Sharing the field among bonds: the XYZ model in a field on an open chain of six sites

Each site has a spin ½ with Pauli matrices X, Y, Z, and a string is a product of these. Enclose the lowest eigenvalue E₀ of
  (a) H = 2X₁X₂ + Y₁Y₂ − Z₁Z₂ − 5X₂X₃ + 3X₃X₄ − Y₃Y₄ + 2Z₃Z₄ − 5X₄X₅ + 2X₅X₆ + Y₅Y₆ − Z₅Z₆ − 2Z₁ − 8Z₂ − 2Z₃ − 2Z₄ − 8Z₅ − 2Z₆
  (b) H = 3X₁X₂ + Y₁Y₂ − 5X₂X₃ + Y₂Y₃ + Z₂Z₃ + 3X₃X₄ − Y₃Y₄ + Z₃Z₄ − 5X₄X₅ + Y₄Y₅ + Z₄Z₅ + 3X₅X₆ + Y₅Y₆ − 4Z₁ − 4Z₂ − 4Z₃ − 4Z₄ − 4Z₅ − 4Z₆
  (c) H = 2X₁X₂ − Z₁Z₂ − 2X₂X₃ − Y₂Y₃ − Z₂Z₃ + 2X₃X₄ − Y₃Y₄ − 2X₄X₅ − Y₄Y₅ − Z₄Z₅ + 2X₅X₆ − Z₅Z₆ − 8Z₁ − 4Z₂ − 2Z₃ − 2Z₄ − 4Z₅ − 8Z₆

Bounds are rounded outwards (lower ones down, upper ones up). Percentages come from the rounded numbers as printed.

(a) Giving each term its own lowest eigenvalue, E₀ ≥ −48. On one bond, ZZ = q = ±1 is conserved, so YY = −qXX and the second Z is q times the first. That leaves two anticommuting strings, so xXX + yYY + zZZ with fields −b and −b′ has the lowest level qz − √((x − qy)² + (b + qb′)²), listed below for q = 1 and then −1. Each site's field may be divided among its bonds so as to raise the total. Split H into the left sides of
  2X₁X₂ + Y₁Y₂ − Z₁Z₂ − 2Z₁ ≥ min(−1 − √(1² + 2²), 1 − √(3² + 2²)) = −1 − √5
  −5X₂X₃ − 8Z₂ ≥ min(−√(5² + 8²), −√(5² + 8²)) = −√89
  3X₃X₄ − Y₃Y₄ + 2Z₃Z₄ − 2Z₃ − 2Z₄ ≥ min(2 − √(4² + 4²), −2 − √(2² + 0²)) = −4
  −5X₄X₅ − 8Z₅ ≥ −√89
  2X₅X₆ + Y₅Y₆ − Z₅Z₆ − 2Z₆ ≥ −1 − √5
So E₀ ≥ −6 − 2√5 − 2√89 ≥ −29.3401.

For an upper bound, take these blocks side by side (unnormalized, with Z = 1 on ↑):
  5|↑⟩ + |↓⟩ on site 1, with ⟨X₁⟩ = 5/13, ⟨Y₁⟩ = 0, ⟨Z₁⟩ = 12/13
  4|↑↑⟩ − 3|↑↓⟩ − |↓↑⟩ + |↓↓⟩ on sites 2 and 3, with ⟨X₂⟩ = −14/27, ⟨Y₂⟩ = ⟨Y₃⟩ = 0, ⟨Z₂⟩ = 23/27, ⟨X₃⟩ = −26/27, ⟨Z₃⟩ = 7/27, ⟨X₂X₃⟩ = 14/27
  4|↑↑⟩ + |↑↓⟩ + 3|↓↑⟩ + |↓↓⟩ on sites 4 and 5, with ⟨X₄⟩ = 26/27, ⟨Y₄⟩ = ⟨Y₅⟩ = 0, ⟨Z₄⟩ = 7/27, ⟨X₅⟩ = ⟨X₄X₅⟩ = 14/27, ⟨Z₅⟩ = 23/27
  5|↑⟩ − |↓⟩ on site 6, with ⟨X₆⟩ = −5/13, ⟨Y₆⟩ = 0, ⟨Z₆⟩ = 12/13
A term's mean is the product of its parts' means in the blocks. This gives ⟨H⟩ = 2·(5/13)·(−14/27) − (12/13)·(23/27) − 5·(14/27) + 3·(−26/27)·(26/27) + 2·(7/27)·(7/27) − 5·(14/27) + 2·(14/27)·(−5/13) − (23/27)·(12/13) − 2·(12/13) − 8·(23/27) − 2·(7/27) − 2·(7/27) − 8·(23/27) − 2·(12/13) ≤ −28.5619.

Hence −29.3401 ≤ E₀ ≤ −28.5619, a gap of 2.7% of the trial energy's depth below the spectrum's mean (at 0). Numerically (uncertified) E₀ ≈ −28.7891, so the lower bound has 71% of the slack.

(b) Term by term, E₀ ≥ −51. Split H into the left sides of
  3X₁X₂ + Y₁Y₂ − 4Z₁ − Z₂ ≥ min(−√(2² + 5²), −√(4² + 3²)) = −√29
  −5X₂X₃ + Y₂Y₃ + Z₂Z₃ − 3Z₂ − (5/2)Z₃ ≥ min(1 − √(6² + (11/2)²), −1 − √(4² + (1/2)²)) = 1 − √265/2
  3X₃X₄ − Y₃Y₄ + Z₃Z₄ − (3/2)Z₃ − 2Z₄ ≥ min(1 − √(4² + (7/2)²), −1 − √(2² + (1/2)²)) = 1 − √113/2
  −5X₄X₅ + Y₄Y₅ + Z₄Z₅ − 2Z₄ − 3Z₅ ≥ min(1 − √(6² + 5²), −1 − √(4² + 1²)) = 1 − √61
  3X₅X₆ + Y₅Y₆ − Z₅ − 4Z₆ ≥ −√29
So E₀ ≥ 3 − 2√29 − √61 − √113/2 − √265/2 ≥ −29.0351.

For an upper bound, take these blocks side by side:
  3|↑⟩ + |↓⟩ on site 1, with ⟨X₁⟩ = 3/5, ⟨Y₁⟩ = 0, ⟨Z₁⟩ = 4/5
  2|↑↑⟩ − |↑↓⟩ − |↓↑⟩ + |↓↓⟩ on sites 2 and 3, with ⟨X₂⟩ = ⟨X₃⟩ = −6/7, ⟨Y₂⟩ = ⟨Y₃⟩ = 0, ⟨Z₂⟩ = ⟨Z₃⟩ = ⟨Z₂Z₃⟩ = 3/7, ⟨X₂X₃⟩ = 6/7, ⟨Y₂Y₃⟩ = −2/7
  2|↑↑⟩ + |↑↓⟩ + |↓↑⟩ + |↓↓⟩ on sites 4 and 5, with ⟨X₄⟩ = ⟨X₅⟩ = ⟨X₄X₅⟩ = 6/7, ⟨Y₄⟩ = ⟨Y₅⟩ = 0, ⟨Z₄⟩ = ⟨Z₅⟩ = ⟨Z₄Z₅⟩ = 3/7, ⟨Y₄Y₅⟩ = −2/7
  3|↑⟩ − |↓⟩ on site 6, with ⟨X₆⟩ = −3/5, ⟨Y₆⟩ = 0, ⟨Z₆⟩ = 4/5
This gives ⟨H⟩ = 3·(3/5)·(−6/7) − 5·(6/7) − 2/7 + 3/7 + 3·(−6/7)·(6/7) + (3/7)·(3/7) − 5·(6/7) − 2/7 + 3/7 + 3·(6/7)·(−3/5) − 4·(4/5) − 4·(3/7) − 4·(3/7) − 4·(3/7) − 4·(3/7) − 4·(4/5) = −6529/245 ≤ −26.6489.

Hence −29.0351 ≤ E₀ ≤ −26.6489, a gap of 9.0% of the trial energy's depth below the spectrum's mean (at 0). Numerically E₀ ≈ −27.5179, so the lower bound has 64% of the slack.

(c) Term by term, E₀ ≥ −45. Split H into the left sides of
  2X₁X₂ − Z₁Z₂ − 8Z₁ + (1/2)Z₂ ≥ min(−1 − √(2² + (15/2)²), 1 − √(2² + (17/2)²)) = −1 − √241/2
  −2X₂X₃ − Y₂Y₃ − Z₂Z₃ − (9/2)Z₂ + (1/2)Z₃ ≥ min(−1 − √(1² + 4²), 1 − √(3² + 5²)) = −1 − √17
  2X₃X₄ − Y₃Y₄ − (5/2)Z₃ − (5/2)Z₄ ≥ min(−√(3² + 5²), −√(1² + 0²)) = −√34
  −2X₄X₅ − Y₄Y₅ − Z₄Z₅ + (1/2)Z₄ − (9/2)Z₅ ≥ −1 − √17
  2X₅X₆ − Z₅Z₆ + (1/2)Z₅ − 8Z₆ ≥ −1 − √241/2
So E₀ ≥ −4 − 2√17 − √34 − √241 ≥ −33.6014.

For an upper bound, take these blocks side by side:
  |↑↑⟩ on sites 1 and 2, with ⟨Z₁⟩ = ⟨Z₂⟩ = ⟨Z₁Z₂⟩ = 1, ⟨X₂⟩ = ⟨Y₂⟩ = ⟨X₁X₂⟩ = 0
  4|↑↑⟩ − |↓↓⟩ on sites 3 and 4, with ⟨X₃⟩ = ⟨Y₃⟩ = ⟨X₄⟩ = ⟨Y₄⟩ = 0, ⟨Z₃⟩ = ⟨Z₄⟩ = 15/17, ⟨X₃X₄⟩ = −8/17, ⟨Y₃Y₄⟩ = 8/17
  |↑↑⟩ on sites 5 and 6, with ⟨X₅⟩ = ⟨Y₅⟩ = ⟨X₅X₆⟩ = 0, ⟨Z₅⟩ = ⟨Z₆⟩ = ⟨Z₅Z₆⟩ = 1
This gives ⟨H⟩ = −1 − 15/17 + 2·(−8/17) − 8/17 − 15/17 − 1 − 8 − 4 − 2·(15/17) − 2·(15/17) − 4 − 8 = −556/17 ≤ −32.7058.

Hence −33.6014 ≤ E₀ ≤ −32.7058, a gap of 2.7% of the trial energy's depth below the spectrum's mean (at 0). Numerically E₀ ≈ −33.2203, so the upper bound has 57% of the slack.